The order of the low levels of LiHeH⁴⁺ (isosceles triangle with apex angle 150°, R = 1.25 bohr)

Two electrons move in the continuum around fixed nuclei: He and H are each a distance R from Li, at an angle of 150°, where R = 1.25. In atomic units Ĥ = h₁ + h₂ + 1/r₁₂, with h = −∇²/2 − 2/r_He − 3/r_Li − 1/r_H. Energies omit the nuclear repulsion, 3/1.25 + 6/1.25 + 2/2.415 ≈ 8.028. The point group is Cs, with He at (1.02, 0, 0), Li at (−0.22, −0.13, 0) and H at (−1.37, 0.38, 0). Levels are numbered 1¹A′, 2¹A′, … in each sector. How much of their order can be proved?

Bounds are rounded outwards (lower ones down, upper ones up). Gaps come from the printed numbers.

The states of h below −1.4 are counted by the eigenvalues above 1 of its Birman–Schwinger kernel. Expanding that in 1518 Sturmians, with a bound on the rest, shows that eigenvalue number 15 is at most 0.966, so there are only 14: 10×a′ + 4×a″. Gaussian orbitals |i⟩ approximate those, and 5×a′ + 2×a″ more allow for correlation. Bounds on their residuals prove h ≥ Σ eᵢ|i⟩⟨i| − 1.4(1 − P), where P projects on all 21. These are the main ones used below, with their radius about the centre of charge, their mean inverse distance from each kind of centre (which shows where they sit) and their e:

orbital | √⟨r²⟩ | ⟨1/r_He⟩ | ⟨1/r_Li⟩ | ⟨1/r_H⟩ | e
1a′ | 0.625 | 0.88 | 2.94 | 0.78 | −6.946
2a′ | 1.17 | 2.08 | 1.02 | 0.51 | −4.524
3a′ | 1.47 | 0.59 | 0.99 | 1.21 | −3.200
1a″ | 1.37 | 0.72 | 0.94 | 0.59 | −2.982
4a′ | 1.5 | 0.66 | 0.94 | 0.74 | −2.869
5a′ | 1.8 | 0.75 | 0.72 | 0.59 | −2.234

Without repulsion a configuration has its bare energy, the sum of its e. A state with an electron outside P is only known to lie above −6.946 − 1.4 = −8.346, a ceiling on every bound from these orbitals. Bazley's projection restores part of the repulsion: by Cauchy–Schwarz, 1/r₁₂ is at least the operator that is (Q r₁₂ Q)⁻¹ on a set Q of configurations and 0 elsewhere, so that replacement lowers every level. Here Q holds all 441 products, and the true Ĥ in the same space gives upper bounds (13 s). Each gap is relative to the level's distance below the one-electron ion at −6.942.

level | leading configuration (uncertified) | its bare energy | lower | upper | gap
1¹A′ | (1a′)² 95% | −6.946 − 6.946 = −13.892 | −12.358 | −12.213 | 2.8%
1³A′ | 1a′ 2a′ over 99% | −6.946 − 4.524 = −11.470 | −10.708 | −10.678 | 0.80%
2¹A′ | 1a′ 2a′ 95% | −6.946 − 4.524 = −11.470 | −10.517 | −10.418 | 2.8%
2³A′ | 1a′ 3a′ 97% | −6.946 − 3.200 = −10.146 | −9.415 | −9.391 | 0.98%
3¹A′ | 1a′ 3a′ 94% | −6.946 − 3.200 = −10.146 | −9.301 | −9.234 | 2.9%
1³A″ | 1a′ 1a″ 97% | −6.946 − 2.982 = −9.928 | −9.173 | −9.147 | 1.2%
3³A′ | 1a′ 4a′ 96% | −6.946 − 2.869 = −9.815 | −9.094 | −9.071 | 1.1%
1¹A″ | 1a′ 1a″ 94% | −6.946 − 2.982 = −9.928 | −9.089 | −9.038 | 2.4%
4¹A′ | 1a′ 4a′ 93% | −6.946 − 2.869 = −9.815 | −9.010 | −8.957 | 2.6%
4³A′ | 1a′ 5a′ 92% | −6.946 − 2.234 = −9.180 | −8.597 | −8.554 | 2.7%
5¹A′ | 1a′ 5a′ 85% | −6.946 − 2.234 = −9.180 | −8.587 | −8.539 | 3.0%

The same calculation puts every other level at −8.412 or above, so exactly 6·1 + 5·3 = 21 states lie lower, counting each level's spin and spatial degeneracy. The proved order is 1¹A′ < 1³A′ < 2¹A′ < 2³A′ < 3¹A′ < 1³A″ < {3³A′, 1¹A″} < 4¹A′ < {4³A′, 5¹A′}, with overlapping enclosures in braces.

Separate Temple–Lehmann bounds with correlated Gaussians narrow 1¹A′ to [−12.2250932, −12.2250378], 1³A′ to [−10.681089, −10.680968] and 1³A″ to [−9.151568, −9.150965].

Where one configuration makes up at least half of both a triplet and a singlet of the same symmetry, the best of these enclosures test Hund's rule. The means are those of the pure configuration in each spin:

configuration | levels | ⟨r₁₂⟩ | ⟨1/r₁₂⟩ | singlet − triplet | lower level
1a′ 2a′ | 1³A′, 2¹A′ | 1.41, 1.24 | 0.802, 1.07 | [0.163968, 0.263089] | triplet
1a′ 3a′ | 2³A′, 3¹A′ | 1.49, 1.39 | 0.785, 0.978 | [0.090, 0.181] | triplet
1a′ 1a″ | 1³A″, 1¹A″ | 1.45, 1.32 | 0.816, 0.982 | [0.061965, 0.113568] | triplet
1a′ 4a′ | 3³A′, 4¹A′ | 1.52, 1.43 | 0.773, 0.939 | [0.061, 0.137] | triplet
1a′ 5a′ | 4³A′, 5¹A′ | 1.80, 1.79 | 0.646, 0.705 | [−0.033, 0.058] | undecided